Testing second-order perturbation theory for a three-term power-law potential in three dimensions

(a) A particle in three dimensions has H = −∇² + V with V = r²/10 − r/5 − 2/r (ħ²/2m = 1). E₀ is its lowest energy. Let C be the energy through second order in P = r²/10 − r/5. First order is too high and the second-order term is negative, which suggests E₀ ≥ C. Prove or refute this.
(b) A particle in three dimensions has H = −∇² + V with V = r²/10 − r/5 − 4/r (ħ²/2m = 1). E₀ is its lowest energy with angular momentum ℓ = 1. The rest is as in (a).
(c) A particle in three dimensions has H = −∇² + V with V = r²/10 − r/5 − 8/r (ħ²/2m = 1). E₀ is its lowest energy with angular momentum ℓ = 3. The rest is as in (a).

Bounds are rounded outwards (lower ones down, upper ones up), and in the proof C is rounded towards E₀. Gaps and percentages come from the rounded numbers as printed.

(a) The ground state has no node, so work among radial states. Here ∇²ψ = ψ″ + 2ψ′/r, with weight r².

Without P the state is φ = e^(−r), at energy −1. Averaging over the normalized φ², ⟨rⁿ⁺¹⟩/⟨rⁿ⟩ = (n + 3)/2, so ⟨r⟩ = 3/2, ⟨r²⟩ = 3, ⟨r⁴⟩ = 45/2 and ⟨r⁵⟩ = 315/4. Then the first order is ⟨r²/10 − r/5⟩ = 3/10 − 3/10 = 0. The correction gφ solves −∇²g + 2g′ = r/5 − r²/10, and matching powers gives g = −r³/60. The second order is
  ⟨gP⟩ = ⟨−r⁵/600 + r⁴/300⟩ = −21/160 + 3/40 = −9/160
so C = −1 − 9/160 = −169/160 < −1.0562.

Let E₁ be the next level in this sector. The Coulomb potential V₀ = −4/r has levels eₙ = −4/(n + 1)². Since
  r(V − V₀ − 7/8) = r³/10 − r²/5 − 7r/8 + 2 = (r − 5/2)²(r/10 + 3/10) + 1/8 ≥ 0
min–max gives E₁ ≥ −1 + 7/8 = −1/8. If E₁ ≥ ρ, then (H − E₀)(H − ρ) ≥ 0, so a state of mean energy η < ρ and variance σ² gives Temple's bounds η − σ²/(ρ − η) ≤ E₀ ≤ η.

For ψ = φ = e^(−r), (H + 1)ψ = (r²/10 − r/5)φ. Averaging over the normalized φ², ⟨rⁿ⁺¹⟩/⟨rⁿ⟩ = (n + 3)/2, so ⟨r⟩ = 3/2, ⟨r²⟩ = 3, ⟨r³⟩ = 15/2 and ⟨r⁴⟩ = 45/2. Then
  (ψ, (H + 1)ψ) = ⟨r²/10 − r/5⟩ = 3/10 − 3/10 = 0
  ‖(H + 1)ψ‖² = ⟨r⁴/100 − r³/25 + r²/25⟩ = 9/40 − 3/10 + 3/25 = 9/200
so η = −1 and σ² = 9/200. Thus E₀ ≥ −1 − (9/200)/(−1/8 + 1) = −184/175 > −1.0515. That exceeds C, so the claim is true here.

So −1.0515 ≤ E₀ ≤ −1.0000, a gap of 4.4% of the kinetic energy (1.18). Numerically (uncertified) E₀ ≈ −1.02521. On the same scale the lower bound misses it by 2.2%, and the upper by 2.1%. C = −1.05625 lies below the numerical E₀ by 2.6% of that scale.

(b) Writing ψ = rYf(r), with Y a spherical harmonic, makes f a radial function in 5 dimensions, with ∇²f = f″ + 4f′/r and weight r⁴.

Without P the state is φ = e^(−r), at energy −1. Averaging over the normalized φ², ⟨rⁿ⁺¹⟩/⟨rⁿ⟩ = (n + 5)/2, so ⟨r⟩ = 5/2, ⟨r²⟩ = 15/2, ⟨r³⟩ = 105/4, ⟨r⁴⟩ = 105 and ⟨r⁵⟩ = 945/2. Then the first order is ⟨r²/10 − r/5⟩ = 3/4 − 1/2 = 1/4. The correction gφ solves −∇²g + 2g′ = −r²/10 + r/5 + 1/4, and matching powers gives g = −r³/60 − r²/40. The second order is
  ⟨g(P − 1/4)⟩ = ⟨−r⁵/600 + r⁴/1200 + 11r³/1200 + r²/160⟩ = −63/80 + 7/80 + 77/320 + 3/64 = −33/80
so C = −1 + 1/4 − 33/80 = −93/80 = −1.1625.

For real W(r), integrating ‖f′ + Wf‖² by parts gives H = A†A + U, with A = d/dr + W and U = V + div W − W², where div W = W′ + 4W/r (it is enough to treat f that vanish near r = 0). As A†A ≥ 0, E₀ ≥ inf U, and a number lies under U if the difference can be written with no negative term. With W = a, U = r²/10 − r/5 − a² + (4a − 4)/r, and inf U is largest near a = 1.12. For W = 5/4,
  div W = 5/r and W² = 25/16
  U = r²/10 − r/5 − 25/16 + 1/r
  r(U + 43/40) = r³/10 − r²/5 − 39r/80 + 1 = (1/10)r(r − 9/4)² + (1/4)(r − 2)² + r/160 ≥ 0
so E₀ ≥ −43/40 = −1.075. That exceeds C, so the claim is true here.

Upper bound. The mean energy of any trial state is at least E₀. The state f = e^(−ar) has ⟨rⁿ⁺¹⟩/⟨rⁿ⟩ = (n + 5)/(2a), and kinetic energy a². So ⟨H⟩ = a² + 3/(4a²) − 1/(2a) − 2a, which has a minimum near a = 1.23, and a = 5/4 gives E₀ ≤ 25/16 + 12/25 − 2/5 − 5/2 = −343/400 = −0.8575.

A more flexible state does better. Take f = (1 + 5r/3)φ with φ = e^(−5r/3), so that f′/φ = −25r/9. Averaging over the normalized φ², ⟨rⁿ⁺¹⟩/⟨rⁿ⟩ = 3(n + 5)/10, so ⟨1/r⟩ = 5/6, ⟨r⟩ = 3/2, ⟨r²⟩ = 27/10, ⟨r³⟩ = 567/100 and ⟨r⁴⟩ = 1701/125. Then
  norm = ⟨25r²/9 + 10r/3 + 1⟩ = 15/2 + 5 + 1 = 27/2
  kinetic = ⟨625r²/81⟩ = 125/6
  potential = ⟨5r⁴/18 − 2r³/9 − 17r²/30 − 509r/45 − 40/3 − 4/r⟩ = 189/50 − 63/50 − 153/100 − 509/30 − 40/3 − 10/3 = −9793/300
and E₀ ≤ (125/6 − 9793/300)/(27/2) = −1181/1350 < −0.8748.

So −1.0750 ≤ E₀ ≤ −0.8748, a gap of 14% of the kinetic energy (1.46). Numerically (uncertified) E₀ ≈ −0.88186. On the same scale the lower bound misses it by 13%, and the upper bounds −0.8575 and −0.8748 by 1.7% and 0.48%. C = −1.1625 lies below the numerical E₀ by 19% of that scale.

(c) Writing ψ = r³Yf(r), with Y a spherical harmonic, makes f a radial function in 9 dimensions, with ∇²f = f″ + 8f′/r and weight r⁸.

Without P the state is φ = e^(−r), at energy −1. Averaging over the normalized φ², ⟨rⁿ⁺¹⟩/⟨rⁿ⟩ = (n + 9)/2, so ⟨r⟩ = 9/2, ⟨r²⟩ = 45/2, ⟨r³⟩ = 495/4, ⟨r⁴⟩ = 1485/2 and ⟨r⁵⟩ = 19305/4. Then the first order is ⟨r²/10 − r/5⟩ = 9/4 − 9/10 = 27/20. The correction gφ solves −∇²g + 2g′ = −r²/10 + r/5 + 27/20, and matching powers gives g = −r³/60 − 3r²/40. The second order is
  ⟨g(P − 27/20)⟩ = ⟨−r⁵/600 − r⁴/240 + 3r³/80 + 81r²/800⟩ = −1287/160 − 99/32 + 297/64 + 729/320 = −135/32
so C = −1 + 27/20 − 135/32 = −619/160 < −3.868.

For real W(r), integrating ‖f′ + Wf‖² by parts gives H = A†A + U, with A = d/dr + W and U = V + div W − W², where div W = W′ + 8W/r (it is enough to treat f that vanish near r = 0). With W = a, U = r²/10 − r/5 − a² + (8a − 8)/r, and inf U is largest near a = 1.39. For W = 3/2,
  div W = 12/r and W² = 9/4
  U = r²/10 − r/5 − 9/4 + 4/r
  r(U + 5/8) = r³/10 − r²/5 − 13r/8 + 4 = (r − 3)²(r/10 + 39/160) + (5/32)(r − 17/5)² ≥ 0
so E₀ ≥ −5/8 = −0.625. That exceeds C, so the claim is true here.

Upper bound. Take f = φ = r^(3/2) e^(−2r), so that f′/φ = 3/(2r) − 2. Averaging over the normalized φ², ⟨rⁿ⁺¹⟩/⟨rⁿ⟩ = (n + 12)/4, so ⟨1/r²⟩ = 8/55, ⟨1/r⟩ = 4/11, ⟨r⟩ = 3 and ⟨r²⟩ = 39/4. Then
  kinetic = ⟨4 − 6/r + 9/(4r²)⟩ = 4 − 24/11 + 18/55 = 118/55
  potential = ⟨r²/10 − r/5 − 8/r⟩ = 39/40 − 3/5 − 32/11 = −223/88
and E₀ ≤ 118/55 − 223/88 = −171/440 < −0.388.

So −0.625 ≤ E₀ ≤ −0.388, a gap of 11% of the kinetic energy (2.12). Numerically (uncertified) E₀ ≈ −0.3962. On the same scale the lower bound misses it by 11%, and the upper by 0.39%. C ≈ −3.8688 lies below the numerical E₀ by 164% of that scale.